Bounds on the electron separation of Fe²⁴⁺ in its 2³S state

Fe²⁴⁺ has H = −½∇₁² − ½∇₂² − 26/r₁ − 26/r₂ + 1/r₁₂, in atomic units, in the continuum, with a fixed nucleus. ψ is its lowest ³S state, 2³S. Enclose ⟨r₁₂⟩ and ⟨r₁₂²⟩, using Hylleraas trial functions φ: exponentials times polynomials in r₁, r₂ and r₁₂, integrated in interval arithmetic. Bounds are rounded outwards. Widths are taken from the printed bounds; other table entries, intermediate steps and diagnostics use unrounded values.

Temple's L and the floor β are rounded down. The table's values of τ are rounded up.

Dropping the repulsion lowers every level, so the second ³S level of Fe²⁴⁺ is above the bare 1s3s energy, β = −338(1 + 1/9) = −3380/9 ≈ −375.56. The 286-term function has the energy U = −417.6614565279 and variance 6.43×10⁻⁶, so Temple gives L = U − 6.43×10⁻⁶/42.11 ≈ −417.661456681.

φ = exp(−25r₁ − 7r₂) − (1 ↔ 2) has E ≈ −414.2443, so by Eckart its angle to the 2³S state has tan θ ≤ τ = √((E − L)/(β − E)) = √(3.4171/38.689) ≈ 0.2972. Expanding ⟨ψ|A|φ⟩ about either state shows that their means differ by at most τ(Δ + Δ_ψ), with Δ and Δ_ψ the standard deviations of A in φ and ψ. For A ≥ 0, Cauchy–Schwarz also gives Weinhold's ⟨A⟩ ≥ (a − τΔ)²/(a(1 + τ²)). The gap limits Δ_ψ: Aψ holds the excitation energy ½⟨|∇A|²⟩, so Δ_ψ² ≤ ⟨|∇A|²⟩/(2(β − U)).

For A = r₁₂, φ's direct term is 0.2247 and its exchange term −0.04367, over a norm of 1 − 0.3194, so the mean is a ≈ 0.2661, with Δ = 0.1234. Here |∇A|² = 2, so Δ_ψ² ≤ 1/42.11, and ⟨A⟩ ≤ 0.2661 + 0.2972×(0.1234 + 0.1541) ≈ 0.3486. From below, ⟨A⟩ ≥ (0.2661 − 0.2972×0.1234)²/(0.2661×1.0883) ≈ 0.1817.

For A = r₁₂², φ's direct term is 2022/30625 and its exchange term −0.007487, over a norm of 1 − 0.3194, so the mean is a ≈ 0.08601, with Δ = 0.08578. Here |∇A|² = 8A, so Δ_ψ² ≤ 0.09500X for the unknown X = ⟨A⟩. Then X ≤ 0.1115 + 0.09160√X, and X ≤ 0.1466. From below, ⟨A⟩ ≥ (0.08601 − 0.2972×0.08578)²/(0.08601×1.0883) ≈ 0.03912.

Each row takes the same L, and all terms up to a total degree, with the exponents (26, 12.5) from degree 1 and (28.5, 15.5) from degree 6. The coefficients minimize E, but at degree 1 they are then rounded to two digits:
degree | terms | seconds | E − L | τ | ⟨r₁₂⟩ in φ | in ψ | ⟨r₁₂²⟩ in φ | in ψ
0 | 1 | 0.61 (mostly shared set-up) | 3.42 | 0.298 | 0.2661 | [0.181, 0.349] | 0.08601 | [0.039, 0.147]
1 | 4 | 0.16 | 0.00459 | 0.0105 | 0.2467 | [0.2446, 0.2493] | 0.06995 | [0.0687, 0.0714]
2 | 10 | 0.19 | 2.12×10⁻⁵ | 0.000709 | 0.2457 | [0.24556, 0.24588] | 0.06932 | [0.06923, 0.06942]
3 | 20 | 0.24 | 4.01×10⁻⁶ | 0.000309 | 0.2457 | [0.24563, 0.24578] | 0.06932 | [0.069281, 0.069358]
4 | 35 | 0.42 | 1.19×10⁻⁶ | 0.000169 | 0.24569 | [0.245663, 0.245737] | 0.069316 | [0.069297, 0.069339]
6 | 84 | 2.3 | 1.93×10⁻⁷ | 6.77×10⁻⁵ | 0.24569 | [0.245682, 0.245712] | 0.069316 | [0.069308, 0.069326]
8 | 165 | 6.1 | 1.55×10⁻⁷ | 6.07×10⁻⁵ | 0.24569 | [0.245683, 0.245710] | 0.069316 | [0.069309, 0.069325]
10 | 286 | 19 | 1.53×10⁻⁷ | 6.03×10⁻⁵ | 0.24569 | [0.245683, 0.245710] | 0.069316 | [0.069309, 0.069325]

The last intervals are 0.011% and 0.023% of their middles wide. From degree 6 on, most of E − L is Temple's own gap U − L, so that only a better L would help much. The largest function's spreads are 0.0946 and 0.0550, against the bounds on Δ_ψ of 0.155 and 0.0812. What follows uses the last row. So r₁₂ has a standard deviation in [0.09452, 0.09469]. Jensen's inequality then gives ⟨1/r₁₂⟩ ≥ 1/0.245710 ≈ 4.06, against the largest function's 4.791.